Is there a gap in a qutrit chain with the moves 01 ↔ 02, 10 ↔ 20 and 11 ↔ 21?

Each site of an infinite chain has the states |0⟩, |1⟩, |2⟩, and H = Σhᵢ, where hᵢ acts on 2 consecutive sites as P₁ + P₂ + P₃ + 2P₄, with orthogonal projectors on
P₁: 2|01⟩ − |02⟩
P₂: 2|10⟩ − |20⟩
P₃: |11⟩ − |21⟩
P₄: |22⟩
Bound Δ, the infimum of the positive spectrum over all finite defects and domain walls between zero-energy states.

All bounds are rounded outwards (lower ones down, upper ones up). The percentage width comes from the printed bounds, as does the percentage after “at least”, which is rounded down.

The moves conserve the count N(1) + N(2). Up to period 3, the repeating pattern on which no term acts is 0.

Upper bounds. H maps a finite defect in such patterns only to other shapes and positions of it, and any positive level among these is at least Δ. A search of hundreds of defects for low levels gave these examples:
- …000 1 000… and …000 2 000… form a closed class, which stays in place. On it 5H = [[8,−4], [−4,2]]. Here there is 1 zero mode, and the next level is 2.
- …000 11 000…, …000 21 000…, …000 12 000… and …000 22 000… form a closed class, which stays in place. On it 10H = [[21,−9,−4,0], [−9,15,0,−4], [−4,0,10,−4], [0,−4,−4,24]]. Here the lowest level is at most 0.5355, a root of 50x⁴ − 350x³ + 825x² − 745x + 212.
- …000 111 000… belongs to a closed class of 8 shapes, which stays in place. Here the lowest level is at most 0.109764.

On 3 sites, h₁+h₂ splits the strings on which it acts into connected classes:
001 002 (and 2 more with this spectrum): [[4,−2], [−2,1]]/5, eigenvalues 0, 1
010 020: [[8,−4], [−4,2]]/5, eigenvalues 0, 2
011 021: [[13,−9], [−9,7]]/10, characteristic polynomial 10x² − 20x + 1, eigenvalues (10 − 3√10)/10, (10 + 3√10)/10
012 022: [[4,−2], [−2,11]]/5, characteristic polynomial 5x² − 15x + 8, eigenvalues (15 − √65)/10, (15 + √65)/10
101 102 201 202: [[8,−2,−2,0], [−2,5,0,−2], [−2,0,5,−2], [0,−2,−2,2]]/5, eigenvalues 0, 1 (×2), 2
110 120 210 220: [[13,−4,−5,0], [−4,2,0,0], [−5,0,13,−4], [0,0,−4,22]]/10, characteristic polynomial 25x⁴ − 125x³ + 195x² − 95x + 4, eigenvalues 0.0464, 0.834, 1.73, 2.39
111 121 211 221: [[2,−1,−1,0], [−1,1,0,0], [−1,0,2,−1], [0,0,−1,5]]/2, characteristic polynomial 4x⁴ − 20x³ + 30x² − 14x + 1, eigenvalues 0.0866, 0.700, 1.55, 2.67
122: 2
222: 4

Lower bounds. Let εₘ be the least nonzero level of m consecutive terms with open ends. Terms more than 1 apart commute, so their products are ≥ 0, and ‖h‖ ≤ 2. Squaring the block and adding its translates, as Knabe did, then gives Δ ≥ (mεₘ − 2)/(m − 1), which no length below makes positive. More flexibly, a semidefinite program makes Σᵢⱼhᵢhⱼ/(m − |i − j|) − γΣhᵢ/m + Y⊗1 − 1⊗Y ≥ 0 on the block, where Y acts on the excited states of m − 1 terms, within each class of strings that they connect. Over all translates Y cancels and only distant products are missing, so H² ≥ γH and Δ ≥ γ.
m | largest matrix | εₘ ≥ | in the class of | unknowns in Y | γ | seconds
2 | 4 | 0.0463 | 110 | 4 | fails (≈ −0.67) | 0.02
3 | 8 | 0.0463 | 1100 | 38 | 0.0833 | 0.07
4 | 16 | 0.0463 | 11000 | 207 | 0.109763 | 0.2
5 | 32 | 0.0463 | 110000 | – | not run | 0.1
6 | 64 | 0.0463 | 1100000 | – | not run | 0.2
7 | 128 | 0.0463 | 11000000 | – | not run | 0.4

What mattered at m = 4. Each version of that inequality is limited by a worst block state (uncertified), whose products at distance 0, 1, … add up to about the best γ, in units of its energy. With Y = 0 it has 48, 52, ≈0, ≈0% of its energy on successive terms (averaged over degenerate states), whereas Y forces equal shares.
version | % of its energy in the leading parts of h | products by distance | γ
Y = 0 | P₂: 52, P₃: 44, P₄: 4 | 1.045, −1.329, ≈0, ≈0 | none
no products beyond distance 1 | P₃: 49, P₁: 25, P₂: 17, P₄: 9 | 1.086, −1.100 | none
full | P₃: 53, P₁: 25, P₂: 18, P₄: 4 | 1.043, −1.026, 0.074, 0.019 | 0.109763

So 0.109763 ≤ Δ ≤ 0.109764, a width of under 0.001% of the upper bound. The level ε₇ ≤ 0.0464, with 48, 52, ≈0, ≈0, ≈0, ≈0, ≈0% of its energy on successive terms (averaged over its degenerate states), lies at least 57% below Δ: the ends put it inside the bulk gap.